The first gap of a non-separable three-dimensional optical lattice, without searching the zone

An atom in the infinite continuum has H = −(∂x² + 0.75∂y² + 2∂z²) + V, of period 2π in each coordinate, with

V = −2 C₁ − 2 C₂ − 2 C₃ − 0.8 C₄ + 1.5 C₅
C₁ = cos x
C₂ = cos y
C₃ = cos z
C₄ = cos 2x
C₅ = cos x cos y cos z

All quantities are dimensionless, and Eₙ(k) is the nth Bloch level. Bound Δ = min E₂(k) − max E₁(k).

Bounds are rounded outwards (lower ones down, upper ones up). Percentages and bounds on Δ come from the printed numbers.

First compare with separable potentials. For factors in [−1, 1], a product falls short of 1 by at most the sum of their shortfalls, and is at most the mean of their squares. Both bounds are exact at the origin:

−2 + cos x + cos y + cos z ≤ C₅ ≤ 1/2 + (1/6) cos 2x + (1/6) cos 2y + (1/6) cos 2z
V ≥ V₋ = −3 − 0.5 cos x − 0.8 cos 2x − 0.5 cos y − 0.5 cos z
V ≤ V₊ = 0.75 − 2 cos x − 0.55 cos 2x − 2 cos y + 0.25 cos 2y − 2 cos z + 0.25 cos 2z

Their bands are sums of one-dimensional bands, whose edges are periodic or antiperiodic levels. Leaving out the constants:

axis | V₋: band 1 starts above | V₋: band 2 starts above | V₊: band 1 ends below
x | −0.259 | 0.462 | −1.270
y | −0.144 | 0.388 | −1.094
z | −0.061 | 0.733 | −0.648

So E₁ ≤ 0.75 − 1.27 − 1.094 − 0.648 = −2.262 and, exciting along y, E₂ ≥ −3 − 0.259 + 0.388 − 0.061 = −2.932. These bounds overlap, so they don't decide whether there is a gap.

Next put walls at x, y, z = ±π. Every Bloch state is allowed by free (Neumann) walls, and every state within hard (Dirichlet) walls obeys any Bloch condition. So at all k, E₂ is at least the second free level N₂, and E₁ at most the first hard level D₁. The box's states separate by parity. Term by term V ≥ −(2×1 + 2×1 + 2×1 + 0.8×1 + 1.5×1) = −8.3, and subdividing the cell proves V ≥ v = −5.31.

The factor cosⁿ(x/2) vanishes on the walls, and has ⟨−∂x²⟩ = n²/(8n − 4) and ⟨cos hx⟩ = n!²/[(n − h)!(n + h)!]. The product with n = 4, 3 and 2 has kinetic energy 4/7 + 27/80 + 2/3, and ⟨C₁⟩ = 4/5, ⟨C₂⟩ = 3/4, ⟨C₃⟩ = 2/3, ⟨C₄⟩ = 2/5 and ⟨C₅⟩ = 2/5. So D₁ ≤ −2.577.

N₂ is the least of the second all-even free level and the other parities' lowest ones.

In large bases of sines and cosines, Ritz's method and a Schur complement, with V ≥ −5.31 on the omitted functions, give:

walls | first function | its energy | lowest level | second level
free | 1 | 0 | [−2.850, −2.849] | [−1.029, −1.028]
free | sin(z/2) | 1.5 | [−1.636, −1.635] | –
free | sin(y/2) | 1.1875 | [−1.69936, −1.69935] | –
free | sin(x/2) | 1.25 | [−1.178, −1.177] | –
free | sin(y/2) sin(z/2) | 2.6875 | [0.014, 0.015] | –
free | sin(x/2) sin(z/2) | 2.75 | [0.771, 0.772] | –
free | sin(x/2) sin(y/2) | 2.4375 | [0.379, 0.380] | –
free | sin(x/2) sin(y/2) sin(z/2) | 3.75 | [2.310, 2.311] | –
hard | cos(x/2) cos(y/2) cos(z/2) | −1.875 | [−2.67682, −2.67681] | –

So N₂ ≥ −1.69936, from the sin(y/2) level, D₁ ≤ −2.67681, and Δ ≥ 0.97745. Conversely, E₂ ≤ −1.69935 at k = (0, 1/2, 0) and E₁ ≥ −2.67682 at (1/2, 1/2, 1/2), so Δ ≤ 0.97747. Reflected in the walls, a box's states are Bloch states, and here the walls lose nothing within the precision. Smaller bases, with at least one function for each level, fall short of that upper bound on Δ as follows.

kinetic energy up to | free functions | N₂ ≥ | D₁ ≤ | Δ ≥ | relative shortfall | time
1 | 11 | −4.70 | −1.87 | −2.83 | 390% | 65 ms
2.5 | 28 | −3.67 | −2.13 | −1.54 | 258% | 0.3 s
5 | 65 | −2.21 | −2.60 | 0.39 | 60% | 60 ms
10 | 159 | −1.709 | −2.672 | 0.963 | 1.5% | 69 ms
20 | 398 | −1.69938 | −2.67670 | 0.97732 | 0.015% | 0.1 s
40 | 1047 | −1.69936 | −2.67681 | 0.97745 | 0.0020% | 0.3 s

Moving one pair of walls to 0 and 2π gives N₂ ≥ −2.843 and D₁ ≤ −1.122 for x; N₂ ≥ −2.844 and D₁ ≤ −1.619 for y; N₂ ≥ −2.694 and D₁ ≤ −1.633 for z. Each of these fails to separate the bands.